Bosons with frustrated hopping on the body-centred tetragonal lattice at fixed chemical potential: moment bootstrap

Each site of the infinite body-centred tetragonal lattice (square layers, each site above the centre of a square) holds any number of bosons, n = b†b. A site has 4 in-plane bonds and 8 interlayer bonds.
H = Σ_in-plane (b_i†b_j + h.c.) + 2 Σ_interlayer (b_i†b_j + h.c.) + 15 Σ n_i(n_i − 1) − 3 Σ n_i.
Bound e, the lowest energy per site over all particle numbers.

Bounds and proved ranges are rounded outwards (lower ends down, upper ends up). Gaps come from the rounded bounds.

For a first lower bound, dropping (b_i + b_j)†(b_i + b_j) ≥ 0 from every bond leaves 15n(n − 1) − 23n on each site. For n = 0, 1, 2, … this convex function starts 0, −23, −16, 21, so e ≥ −23.

Trial states give the upper bounds −6.84 from a mean-field product with ⟨n⟩ = 0.82 and |⟨b⟩| = 0.78; −6.91 from a product of clusters of 4 sites.

The bootstrap works with the moments of a large periodic lattice's ground state, which stays a ground state when averaged over the space group, complex conjugation and the global phase. Let 1 be a neighbour of site 0 across an in-plane bond and 2 be a neighbour across an interlayer bond, and average over the choices. Then
e = −3⟨n⟩ + 15⟨b†²b²⟩ + 4⟨b₀†b₁⟩ + 16⟨b₀†b₂⟩.
Minimizing this under constraints that the ground state obeys gives a lower bound. For any operators O, the matrix ⟨O†O′⟩ is positive (positivity), and ⟨[H, O]⟩ = 0 (stationarity). As no O can lower the energy, the matrix G(O, O′) = ½⟨O†[H, O′] + O′†[H, O]⟩ is positive too (stability). For example,
G(b, b) = 3⟨n⟩ − 30⟨b†²b²⟩ − 4⟨b₀†b₁⟩ − 16⟨b₀†b₂⟩
G(b†, b†) = −3 + 57⟨n⟩ + 30⟨b†²b²⟩ + 4⟨b₀†b₁⟩ + 16⟨b₀†b₂⟩
G(n, n) = −4⟨b₀†b₁⟩ − 16⟨b₀†b₂⟩
G(b², b²) = −24⟨b†²b²⟩ − 60⟨b†³b³⟩ − 8⟨b₀†²b₀b₁⟩ − 32⟨b₀†²b₀b₂⟩
G(b†b², b†b²) = −27⟨b†²b²⟩ − 87⟨b†³b³⟩ − 30⟨b†⁴b⁴⟩ − 8⟨b₀†²b₀b₁⟩ − 32⟨b₀†²b₀b₂⟩ − 4⟨b₀†³b₀²b₁⟩ − 16⟨b₀†³b₀²b₂⟩
G(b†², b†²) = 48 + 456⟨n⟩ + 384⟨b†²b²⟩ + 60⟨b†³b³⟩ + 16⟨b₀†b₁⟩ + 64⟨b₀†b₂⟩ + 8⟨b₀†²b₀b₁⟩ + 32⟨b₀†²b₀b₂⟩
G(b, b†b²) = −27⟨b†²b²⟩ − 30⟨b†³b³⟩ − 4⟨b₀†²b₀b₁⟩ − 16⟨b₀†²b₀b₂⟩

The first rung is positivity for the operators 1, b₀², b₀³, and b, b† and n on site 0 and its 12 neighbours. Later rungs add stationarity and stability, which grow with the moments in use, and these groups of operators with their adjoints (not counting any that the first rung has):
hops (24 operators): b_i†b_j, n_j on bonds at site 0
cubics (122 operators): b_i, n_i b_i, n_i b_j, b_i†b_j² on the hops' bonds
pairs (49 operators): b_i², b_i b_j there
quartics (73 operators): b_i†²b_i², b_i†²b_i b_j, n_i n_j there
integers: ⟨O†(n₀ − m)(n₀ − m − 1)O′⟩ is positive, for m = 0…3 and O of degree 2 or less
Each dual certificate is checked in interval arithmetic. Its residual is controlled by a priori bounds ⟨b†ᵏbᵏ⟩ ≤ 1.8, 1.4, 1.4, 1.6, … for k = 1, 2, …, which follow from G(bᵏ, bᵏ) ≥ 0.

Each row keeps the earlier constraints. Where there was a choice, the first column shows the gap that each candidate would leave, and the best was taken. Gaps to −6.91 are relative to the size of the best trial state's hopping energy, which is 7.34.
gap if added | added | moments | largest matrix | e ≥ | gap | seconds (other candidates excluded)
– | first rung | 19 | 14 | −15.01 | 110% | 0.03
– | stationarity and stability | 36 | 14 | −15.01 | 110% | 0.05
hops 27%, cubics 18%, pairs 109%, quartics 92%, integers 110%* | cubics | 202 | 74 | −8.26 | 18% | 0.3
hops 14%, pairs 16%, quartics 16%, integers 14% | hops | 399 | 74 | −7.92 | 14% | 0.6
pairs 13%, quartics 12%, integers 13%* | quartics | 2486 | 111 | −7.76 | 12% | 33
pairs 10%, integers 10% | integers | 2486 | 111 | −7.65 | 10% | 34
– | pairs | 2486 | 111 | −7.64 | 9.9% | 56
The last rung has 110 stationarity equations. Its gap is 20% without stability, 13% without hops, 13%* without quartics, 11% without cubics, 10% without integers, 10% without pairs and 10% without stationarity. An asterisk means that the solver stalled short of the optimum, and the entry is the best that was certified with those constraints or some of them.

Some optimal moments of the first and last rungs follow. They are uncertified, and quantities at an optimum use their unrounded values. Extremizing a moment on the last rung, with the energy held below the best trial state's, proves a range for it. A dash marks a first-rung moment that isn't in e, or a range that wasn't calculated.
moment | first rung | last rung | proved range
⟨n⟩ | 1.00 | 0.86 | 0.70 to 0.99
⟨b†²b²⟩ | 0.00 | 0.18 | 0.08 to 0.25
⟨b₀†b₁⟩ | 1.00 | 0.54 | 0.16 to 0.67
⟨b₀†b₂⟩ | −1.000 | −0.618 | –
⟨n₀n₁⟩ | – | 0.747 | –
⟨b†³b³⟩ | – | 0.018 | –
At the last optimum, G(b, b†b²)² ≤ G(b, b) G(b†b², b†b²) reads 1.68² ≤ 4.96 × 1.46. The density is strictly between 0 and 1, which excludes a Mott insulator of integer filling. In all, −7.64 ≤ e ≤ −6.91. Fitted to the last rung's moments, the operator A ≈ b₀ + 0.88n₀b₀ + 0.2 Σ_in-plane b_j + 0.19 Σ_interlayer b_j + 0.0019n₀ Σ_in-plane b_j − 0.03n₀ Σ_interlayer b_j + 0.031 Σ_in-plane n_j b_j + 0.26 Σ_interlayer n_j b_j has ⟨A†A⟩ = 0.00031 before rounding, against 0.86 for its first term alone, so its square is a nearly tight constraint.

With stationarity, stability, cubics, hops and quartics added, at other chemical potentials:
coefficient of Σ n | e ≥ | trial state's e | ⟨n⟩
9/2 | −2.37 | −1.93 | 0.37 to 0.67
−21/2 | −14.92 | −14.04 | 0.89 to 1.23
−18 | −24.01 | −23.02 | 1.15 to 1.50